A moment bootstrap for the extended Hubbard model on the square lattice at n = 1

Spin-½ electrons move on an infinite two-dimensional lattice. The bond vectors, in the lattice basis, are (1,0), (0,1). Each site has four bonds.

  H = Σ_bonds [−t T_ij + V q_i q_j] + Σ_sites (U/2) q_i²,

with T_ij = Σ_σ (c†_iσ c_jσ + h.c.) and q_i = n_i − 1. Here t = 1, V = 1 and U = 4. There is n = 1 electron per site, and e is the ground-state energy per site. Which families of operators raise the lower bound on e most?

Bounds on e are rounded outwards (lower ones down, upper ones up), and a tiny safety margin can shift even round values. Gaps and percentages come from the rounded bounds.

For any operators O_a, the matrix ⟨O_a† O_b⟩ is positive semidefinite. The expectation values (moments) of a ground state averaged over the symmetries of H, particle–hole included, obey this. So the least energy of all symmetric moments that do, and that have the given density, is a lower bound, which a sum of squares certifies. Sites are named by position, so 10 is the site at (1,0). The equation of motion
  [c↑(11), H] = −[c↑(01) + c↑(10) + c↑(12) + c↑(21)] + 4(n↓(11) − ½) c↑(11) + [q(01) + q(10) + q(12) + q(21)] c↑(11)
suggests which O to try.

Positive density matrices on single bonds, kept throughout, give e ≥ −4.0001. At that optimum the amplitudes g = ⟨c†_i↑ c_j↑⟩ around a site have Σg² = 4 × 0.500² ≈ 1.000, above Pauli's limit ⟨n↑⟩(1 − ⟨n↑⟩) = 0.500 × 0.500 ≈ 0.250. Operators are taken from windows: those of radius 0 to 2, counted in bonds, around the sites 00 01 02 10 11 hold 5, 14 and 27 sites. Taking as O every c_i and c†_i in the largest window gives −1.7072. That optimum has Σg² = 4 × 0.2134² ≈ 0.182. The site is empty, spin up, spin down or doubly occupied with probabilities 0.262, 0.238, 0.238 and 0.262, for which Cauchy–Schwarz allows 0.238(√0.262 + √0.262)² ≈ 0.249. Adding b_iσ = (2n_i,−σ − 1)c_iσ gains nothing at this precision. With windows of radius 0, 1 and 2 this bound is −2.0001, −1.7778 and −1.7072.

Upper bounds come from trial states. Uncorrelated sites, filled at random so as to minimize just the on-site terms, have energy 0. A Hartree–Fock state in a doubled cell (local spins up to 0.31, hardly any net spin) gives e ≤ −0.9129. Separate strips holding 7/8 of the bonds, in matrix-product states of bond dimension 120, give e ≤ −0.8621. A gap is the distance from a lower bound to −0.9129, relative to the energy 0.9129 gained over the uncorrelated sites.

Each round now tries every remaining family and keeps the best. One-site operators fill the window of radius 2, and the others that of radius 1, which has 19 bonds. Here a pair i, j is a bond; l is two bonds from i; S is the spin. Adjoints and all spin components are included. The 4-site ρ is the density matrix of the sites 00 01 10 11. Each entry is the rise of the rounded lower bound, in percent of the distance 0.7943 from −1.7072 to the upper bound, and 0 stands for anything under 0.05.
family | new moments at first | round 1 | round 2 | round 3 | round 4
{n_i, n_i², S_i, c†_i c_j} | 139 | 26.8 | 0.6 | 0 | 0.2
{c_i c_i, c_i c_j} | 53 | 0 | 0 | 0 | 0
q_i c_j | 67 | 61.7 | kept | kept | kept
S_i c_j | 92 | 14.9 | 2.9 | 1.9 | 1.4
c†_i c_j c_j | 67 | 1.5 | 1.9 | 0.9 | 0.3
q_i q_j | 20 | 0 | 0 | 0 | 0
S_i b_j | 92 | 17.2 | 0.7 | 2.5 | kept
q_i b_j | 67 | 24.3 | 2.1 | 2.2 | 0.4
c†_i c_l | 157 | 0 | 0 | 0 | 0.1
q_i c_l | 145 | 0 | 7.4 | kept | kept
S_i c_l | 221 | 0 | 1.6 | 0.6 | 1.5
S_i S_l | 113 | 0 | 0 | 0 | 0
4-site ρ | 96 | 22.7 | 0.1 | 0 | 0.2
Once q_i c_j is in, the gain from q_i c_l grows from 0% to 7.4%. Once q_i c_l is in, the gain from S_i b_j grows from 0.7% to 2.5%. Most of what {n_i, n_i², S_i, c†_i c_j} offered in round 1 is also supplied by q_i c_j. Most of what 4-site ρ offered in round 1 is also supplied by q_i c_j.

In the ladder each row adds to those above it. The last columns are some uncertified means at one optimum. Sums and limits use their unrounded values.
added | moments | largest matrix | seconds for this solve alone | lower bound | gap | q_i² | T_ij | q_i q_j | S_i·S_j | Σg² | its Cauchy–Schwarz limit
bonds only | 7 | 4 | <0.1 | −4.0001 | 338% | 0.500 | 2.000 | −0.500 | −0.375 | 1.000 | 0.250
c_i | 15 | 27 | <0.1 | −1.7072 | 87% | 0.524 | 0.854 | −0.524 | −0.204 | 0.182 | 0.249
b_i | 32 | 54 | <0.1 | −1.7072 | 87% | 0.500 | 0.854 | −0.500 | −0.222 | 0.182 | 0.250
q_i c_j | 99 | 92 | 0.1 | −1.2172 | 33% | 0.389 | 0.770 | −0.228 | −0.218 | 0.148 | 0.238
q_i c_l | 301 | 148 | 0.5 | −1.1584 | 27% | 0.341 | 0.759 | −0.161 | −0.261 | 0.144 | 0.225
S_i b_j | 496 | 186 | 1 | −1.1382 | 25% | 0.362 | 0.767 | −0.164 | −0.207 | 0.147 | 0.231
S_i c_l | 1032 | 242 | 5 | −1.1261 | 23% | 0.403 | 0.768 | −0.199 | −0.148 | 0.147 | 0.241
A spin with four neighbours has Σ_j S_i·S_j ≥ −1.5. In the row 'q_i c_l', a site holds a spin with probability 0.659, which allows −0.989, yet the sum is −1.046. The later rows respect this to 0.01.

From the bound −1.1261 after round 4, leaving out c_i costs 1.0575; q_i c_j costs 0.4262; b_i costs 0.2672; q_i c_l costs 0.0643; S_i b_j costs 0.0274; S_i c_l costs 0.0121.

The gap 0.2132 of the best bound splits among the terms of H by the difference of their uncertified means:
term | coefficient per site | mean in the bound | in the best trial state | part of the gap
q_i² | 2 | 0.4032 | 0.3058 | −0.195
T_ij | −2 | 0.7675 | 0.7009 | 0.133
q_i q_j | 2 | −0.1987 | −0.0614 | 0.275

Result: −1.1261 ≤ e ≤ −0.9129, a gap of 23%.